Ranking seven arrangements of LiH₅⁶⁺ at R = 1.5 bohr

Two electrons (three for doublets and quartets) move in the continuum around fixed charges Z = 3, 1, 1, 1, 1 and 1. In atomic units Ĥ is the sum of h = −∇²/2 − ΣZ/r for each electron and the Coulomb energies among the electrons and among the centres. With R = 1.5, the shapes are:
(a) H(1), H(2), Li, H(3), H(4) and H(5) lie on a line in that order, with spacing R (C∞v)
(b) H(1), Li, H(2), H(3), H(4) and H(5) lie on a line in that order, with spacing R (C∞v)
(c) Li, H(1), H(2), H(3), H(4) and H(5) lie on a line in that order, with spacing R (C∞v)
(d) Li and H(1) are the poles of a regular octahedron with every edge R, and H(2), H(3), H(4) and H(5) go round its equator (C4v, with H(2) at (1.06, 0, −0.27))
(e) Li, H(2), H(3), H(4) and H(5) go round a regular pentagon, at a distance R from H(1) at its centre (C2v, in the yz plane)
(f) H(1), H(2), H(3), H(4) and H(5) go round a regular pentagon, at a distance R from Li at its centre (D5h)
(g) Li is the apex of a pentagonal pyramid with every edge R, and H(1), H(2), H(3), H(4) and H(5) go round its base (C5v)
How are their lowest singlets, triplets, doublets and quartets ordered?

Bounds are rounded outwards (lower ones down, upper ones up). Widths come from the printed bounds.

Each shape's own Coulomb energy, and certified bounds on its lowest one-electron levels, are:

shape | centres' energy | lower bounds on the levels of h
(a) | 3·1/1.5 + 2·3/1.5 + 2·1/3 + 2·3/3 + 2·1/4.5 + 3/4.5 + 2·1/6 + 1/7.5 ≈ 10.244 | 1σ −6.739, 2σ −3.776, 3σ −3.471
(b) | 3·1/1.5 + 2·3/1.5 + 3·1/3 + 3/3 + 2·1/4.5 + 3/4.5 + 1/6 + 3/6 + 1/7.5 ≈ 9.911 | 1σ −6.564, 2σ −3.729, 3σ −3.175
(c) | 4·1/1.5 + 3/1.5 + 3·1/3 + 3/3 + 2·1/4.5 + 3/4.5 + 1/6 + 3/6 + 3/7.5 ≈ 8.844 | 1σ −6.040, 2σ −3.565, 3σ −3.133
(d) | 8·1/1.5 + 4·3/1.5 + 2·1/2.1213 + 3/2.1213 ≈ 15.690 | 1a₁ −7.710, 2a₁ −5.265, 1e −4.464
(e) | 4·1/1.5 + 3/1.5 + 3·1/1.7633 + 2·3/1.7633 + 3·1/2.8532 + 2·3/2.8532 ≈ 12.925 | 1a₁ −7.046, 2a₁ −4.765, 1b₂ −4.029
(f) | 5·3/1.5 + 5·1/1.7633 + 5·1/2.8532 ≈ 14.588 | 1a₁′ −7.840, 1e₁′ −4.453, 2a₁′ −4.163
(g) | 5·1/1.5 + 5·3/1.5 + 5·1/2.427 ≈ 15.393 | 1a₁ −7.871, 2a₁ −4.780, 1e₁ −4.554

The electrons' repulsion is positive, so filling those levels gives a lower bound, called bare. Bazley's bound restores part of the repulsion, by the Cauchy–Schwarz inequality 1/r₁₂ ≥ (Q r₁₂ Q)⁻¹ on a set Q of orbital pairs. Correlated Gaussians give the upper bound. If that lies below Bazley's bound ρ on the next level of the same symmetry (or a later one, if several are treated together), their residual, weighted by the inverse kinetic energy, gives a third lower bound (Temple and Lehmann). The lowest singlet has no node and so is totally symmetric, while for other spins the lower bounds are taken over every symmetry and Gaussians are tried in the likeliest. The leading configurations' weights are uncertified. Energies below include the centres' own, unrounded. Each enclosure's width is divided by the difference between the table's highest and lowest upper bounds, and braces group chains of overlapping enclosures.

singlet | lowest found | bare | Bazley | best enclosure | width
(a) | ¹Σ⁺ (1σ)² 96% | −3.234 | −1.666 | [−1.4959251, −1.4959072] | 0.00052%
(b) | ¹Σ⁺ (1σ)² 96% | −3.217 | −1.654 | [−1.4981987, −1.4981832] | 0.00045%
(c) | ¹Σ⁺ (1σ)² 95% | −3.236 | −1.700 | [−1.5333737, −1.5333616] | 0.00035%
(d) | ¹A₁ (1a₁)² 94% | 0.270 | 1.786 | [1.91623, 1.91674] | 0.015%
(e) | ¹A₁ (1a₁)² 94% | −1.168 | 0.359 | [0.5029055, 0.5029489] | 0.0013%
(f) | ¹A₁′ (1a₁′)² 97% | −1.093 | 0.493 | [0.633231, 0.633355] | 0.0036%
(g) | ¹A₁ (1a₁)² 96% | −0.349 | 1.211 | [1.342297, 1.342545] | 0.0072%

So (c) < (b) < (a) < (e) < (f) < (g) < (d), with (c) the lowest of these by at least 0.0351629. Of 21 comparisons with the upper bounds, the bare bounds settle 12, Bazley's 17 and the best 21. Without the centres' energy the order is (g) < (f) < (d) < (e) < (a) < (b) < (c).

triplet | lowest found | bare | Bazley | best enclosure | width
(a) | ³Σ⁺ 1σ 2σ 92% | −0.271 | 0.348 | [0.37134, 0.37381] | 0.065%
(b) | ³Σ⁺ 1σ 2σ 89% | −0.382 | 0.170 | [0.18002, 0.18108] | 0.028%
(c) | ³Σ⁺ 1σ 2σ 82% | −0.761 | −0.305 | [−0.29724, −0.29571] | 0.040%
(d) | ³A₁ 1a₁ 2a₁ 99% | 2.715 | 3.405 | [3.41754, 3.42017] | 0.070%
(e) | ³A₁ 1a₁ 2a₁ 98% | 1.113 | 1.722 | [1.741453, 1.741647] | 0.0051%
(f) | ³E₁′ 1a₁′ 1e₁′ 98% | 2.294 | 3.046 | [3.06271, 3.06384] | 0.030%
(g) | ³A₁ 1a₁ 2a₁ 99% | 2.742 | 3.472 | [3.48398, 3.48599] | 0.053%

So (c) < (b) < (a) < (e) < (f) < (d) < (g), with (c) the lowest of these by at least 0.47573. Of 21 comparisons with the upper bounds, the bare bounds settle 16, Bazley's 21 and the best 21. Without the centres' energy the order is (d) < (g) < (f) < (e) < (a) < (b) < (c).

doublet | lowest found | bare | Bazley | best enclosure | width
(a) | ²Σ⁺ | −7.010 | −4.294 | [−4.294, −4.105] | 7.8%
(b) | ²Σ⁺ | −6.946 | −4.392 | [−4.392, −4.225] | 6.9%
(c) | ²Σ⁺ | −6.801 | −4.476 | [−4.476, −4.300] | 7.3%
(d) | ²A₁ | −4.995 | −2.049 | [−1.9648, −1.8785] | 3.6%
(f) | ²E₁′ | −5.546 | −2.480 | [−2.3709, −2.3179] | 2.2%
(g) | ²A₁ | −5.129 | −2.072 | [−1.9976, −1.9017] | 4.0%

No doublet was sought for (e). For the others {(c), (b), (a)} < (f) < {(g), (d)}. Within braces, (c) lies below (a). Of 15 comparisons with the upper bounds, the bare bounds settle 0, Bazley's 12 and the best 12. Without the centres' energy the order is (d) < (g) < (f) < (a) < (b) < (c).

quartet | lowest found | bare | Bazley | best enclosure | width
(a) | ⁴Σ⁺ | −3.742 | −2.241 | [−2.241, −2.201] | 1.3%
(b) | ⁴Σ⁺ | −3.557 | −2.193 | [−2.193, −2.163] | 1.0%
(c) | ⁴Σ⁺ | −3.894 | −2.767 | [−2.767, −2.745] | 0.73%
(d) | ⁴E | −1.749 | 0.221 | [0.221, 0.267] | 1.5%
(f) | ⁴A₂′ | −2.159 | −0.105 | [−0.0878, −0.0711] | 0.55%
(g) | ⁴E₁ | −1.812 | 0.193 | [0.193, 0.2222] | 0.97%

No quartet was sought for (e). For the others (c) < (a) < (b) < (f) < {(g), (d)}, with (c) the lowest of these by at least 0.504. Of 15 comparisons with the upper bounds, the bare bounds settle 9, Bazley's 14 and the best 14. Without the centres' energy the order is (d) < (g) < (f) < (a) < (b) < (c).